An exciton in a spherical nanocrystal with an ionized donor

An electron (1) and a hole (2) have the mass ratio m₂/m₁ = 1.5. In excitonic units, without image forces, H = −0.3∇₁² − 0.2∇₂² − 1/r₁ + 1/r₂ − 1/r₁₂, in the continuum ball r < 1.5, with ψ = 0 at its wall. Enclose E, the lowest L = 0 level.

Bounds are rounded outwards (lower ones, floors and orbital energies down, and upper ones and Ritz values up). Gaps and differences come from the printed numbers.

With T₁ and T₂ the kinetic terms, 0.3T₁ + 0.3T₂ − 1/r₁₂ is hydrogen-like with 1/μ = 0.3, so it's at least −μ/2 ≥ −1.667. The rest, with 0.7T₁ and 0.7T₂, has independent particles. Their orbitals, bounded by local energies and named as in hydrogen, put floors under the first levels. The last column is an estimate from above, from the largest basis below.
level | orbitals | their energies | floor | Ritz value
1 | 1s 1s | −1.115, 1.998 | −0.784 | 0.448
2 | 2p 2p | 0.592, 2.430 | 1.355 | 2.995
3 | 1s 2s | −1.115, 4.337 | 1.555 | 3.421
4 | 2s 1s | 1.516, 1.998 | 1.847 | 4.383
5 | 3d 3d | 1.991, 3.131 | 3.455 | 6.052
Given a floor ρ under level 2, Temple's inequality is E ≥ ⟨H⟩ − variance/(ρ − ⟨H⟩) for ⟨H⟩ < ρ. Lehmann's method optimizes it, and can use any later floor that exceeds the previous level's Ritz value, as at level 2.

Let x₁, x₂ and x₁₂ be the distances in units of the radius. Trial functions are (1 − x₁)(1 − x₂) times a polynomial Q in them.
Q = 1 has, in the unit ball, ⟨−½∇₁²⟩ = 5, ⟨−½∇₂²⟩ = 5, ⟨1/x₁⟩ = 5/2, ⟨1/x₂⟩ = 5/2 and ⟨1/x₁₂⟩ = 25/14. In H these count 4/15, 8/45, −2/3, 2/3 and −2/3 times. So ⟨H⟩ ≈ 1.3333 + 0.8889 − 1.6667 + 1.6667 − 1.1905, and E ≤ 1.032. With variance 4.327, Temple subtracts 4.327/0.3233: E ≥ −12.4, which is weaker than level 1's floor.
Q = 3 − 2x₁ + 3x₂ − 2x₁₂ has ⟨−½∇₁²⟩ = 2043/320, ⟨−½∇₂²⟩ = 3531/640, ⟨1/x₁⟩ = 1117/352, ⟨1/x₂⟩ = 757/352 and ⟨1/x₁₂⟩ = 7571/3520. So ⟨H⟩ ≈ 1.7025 + 0.9808 − 2.1155 + 1.4337 − 1.4339, and E ≤ 0.568. With variance 1.957, Temple subtracts 1.957/0.7874: E ≥ −1.92, which is weaker than level 1's floor.
Q = 7 − 9x₁ + 19x₂ − 8x₁₂ + 7x₁² − 7x₁x₂ − 6x₂² − 5x₂x₁₂ + 4x₁₂² has ⟨−½∇₁²⟩ ≈ 6.66905, ⟨−½∇₂²⟩ ≈ 5.44125, ⟨1/x₁⟩ ≈ 3.34344, ⟨1/x₂⟩ ≈ 2.15661 and ⟨1/x₁₂⟩ ≈ 2.24166. So ⟨H⟩ ≈ 1.77841 + 0.96733 − 2.22896 + 1.43774 − 1.49444, and E ≤ 0.461. With variance 0.2944, Temple subtracts 0.2944/0.8949: E ≥ 0.131.

All Q up to a given degree, with gaps relative to ⟨1/r₁₂⟩ ≈ 1.49:
degree | functions | level whose floor is used | Lehmann lower | Ritz upper | relative gap | seconds, given the integrals
0 | 1 | 2 | −13 | 1.04 | 9.4 | 0.006
1 | 4 | 2 | −1.4 | 0.56 | 1.3 | 0.006
2 | 10 | 2 | 0.19 | 0.458 | 0.18 | 0.006
3 | 20 | 2 | 0.417 | 0.44841 | 0.021 | 0.007
4 | 35 | 2 | 0.4438 | 0.447550 | 0.0025 | 0.007
5 | 56 | 2 | 0.44694 | 0.447482 | 3.6e-4 | 0.009
7 | 120 | 2 | 0.447436 | 0.4474741 | 2.6e-5 | 0.02
9 | 220 | 2 | 0.4474679 | 0.4474739 | 4.0e-6 | 0.04
The first of these printed bounds to beat the floor −0.784 is at degree 2.

At degree 5, keeping only some powers of x₁₂, with the best Ritz value standing for E:
powers | functions | Lehmann | Ritz | E − Lehmann | Ritz − E
0 only | 21 | −0.19 | 0.56 | 0.64 | 0.11
0, 2, 4 | 34 | −0.10 | 0.471 | 0.55 | 0.024
0, 1 | 36 | 0.22 | 0.459 | 0.23 | 0.012

The best function's kinetic energies are 1.787 and 0.9734, and the central charge contributes −2.247 and 1.420 (uncertified). As the radius varies:
radius | lower | upper
0.9 | 3.55655 | 3.55656
1.2 | 1.38571 | 1.38572
1.5 | 0.44746 | 0.44748
1.8 | −0.02699 | −0.02696
So E changes sign between 1.5 and 1.8.